The magnetization curve of the spin-3/2 Ising–Heisenberg comb with single-ion anisotropy

Each cell n ∈ ℤ has spins aₙ and bₙ of length 3/2 (ħ = 1), and

H = H₀ − h Sᶻ_total, with H₀ = Σₙ [aₙ·aₙ₊₁ + 0.5 aᶻₙbᶻₙ + (aᶻₙ)² + (bᶻₙ)²].

Bound M, the ground state's Sᶻ per cell, for h ≥ 0.

Bounds on energies, M and h are rounded outwards (lower ones down, upper ones up). Widths come from the printed bounds.

Let e(h) be the ground-state energy per cell. At h = 6.75, the translates of

K = a₁·a₂ + 0.5 aᶻ₁bᶻ₁ + (5/12) (aᶻ₁)² + (7/12) (aᶻ₂)² + (bᶻ₁)² − (43/12) aᶻ₁ − (19/6) aᶻ₂ − 6.75 bᶻ₁

add up to H. The lowest sectors of K begin at −10.716 for total Sᶻ = 3/2 (10 states), −12.830 for 5/2 (6), −13.375 for 7/2 (3) and −12.375 for 9/2 (1). So e(6.75) ≥ −13.375.

Below, L ≤ e comes in the same way from clusters of up to five spins, with the best added operator that cancels between translates. These are separate certificates, which are not printed, and L(6.75) = −13.065 improves on the bound from K. A matrix-product state with ⟨H₀⟩ ≤ ε and magnetization m (both rounded safely) gives e ≤ U = ε − hm, rounded up. Reversing all spins shows that M ≥ 0 for h > 0. A ground state at h is a trial state at h′, so (h′ − h)M ≤ U(h) − L(h′), and the best h′ on each side gives the last column. A cluster certificate proves M = 3 for h > 8.751.

h | ε | m | U | L | proved M
0 | −1.8017 | 0 | −1.8017 | −1.996 | within ±0.72
0.75 | −1.7386 | 0.5837 | −2.1763 | −2.379 | 0.24 to 0.92
1.5 | −1.5971 | 0.7095 | −2.6613 | −2.87501 | 0.44 to 1.18
2.25 | 0.5971 | 1.7515 | −3.3437 | −3.545 | 0.64 to 2.02
3 | 0.9292 | 1.878 | −4.7048 | −4.895 | 1.54 to 2.13
3.75 | 1.3581 | 2.0051 | −6.161 | −6.37501 | 1.74 to 2.26
4.5 | 1.8854 | 2.1329 | −7.7126 | −7.887 | 1.87 to 2.38
5.25 | 2.5143 | 2.2619 | −9.3606 | −9.542 | 1.99 to 2.47
6 | 3.25 | 2.3927 | −11.1062 | −11.292 | 2.14 to 2.62
6.75 | 4.0936 | 2.525 | −12.9501 | −13.065 | 2.27 to 2.73
7.5 | 5.0401 | 2.6578 | −14.8934 | −15.042 | 2.43 to 2.83
8.25 | 6.1798 | 2.8023 | −16.9391 | −17.042 | 2.58 to 2.92
9 | 7.875 | 3 | −19.125 | −19.125 | 3

The trial magnetization rises at every step of this grid until it saturates.

At h = 4.5, the rows 3 and 6.75 give (−4.895 + 7.7126)/1.5 ≤ M ≤ (−7.7126 + 13.065)/2.25. That interval depends on the cluster (a run of sites in the order a₁, b₁, a₂, …) as follows.

best of up to three clusters of each length, by the sum of both L | L(3) | L(6.75) | M(4.5) | width, as a part of saturation | time
a₁b₁a₂ | −5.325 | −13.375 | 1.59 to 2.52 | 31% | 0.1 s
a₁…b₂ | −5.325 | −13.37501 | 1.59 to 2.52 | 31% | 0.2 s
first table (up to 5 spins) | −4.895 | −13.065 | 1.87 to 2.38 | 17% | 2 s

The rounded table can't prove an exactly flat plateau, but it limits how wide one can be. A state of magnetization M has ⟨H₀⟩ ≥ L + hM for every row of the first table. To be a ground state it must lie at or below every trial energy, which is possible only between the fields listed here for chosen values of M.

M | ⟨H₀⟩ ≥ | lowest h | highest h
0 | −1.996 | 0 | (−1.7386 + 1.996)/0.5837 ≤ 0.45
1 | −1.295 | (−1.295 + 1.7386)/(1 − 0.5837) ≥ 1.06 | (0.5971 + 1.295)/(1.7515 − 1) ≤ 2.52
2 | 1.12499 | (1.12499 − 0.5971)/(2 − 1.7515) ≥ 2.12 | (2.5143 − 1.12499)/(2.2619 − 2) ≤ 5.31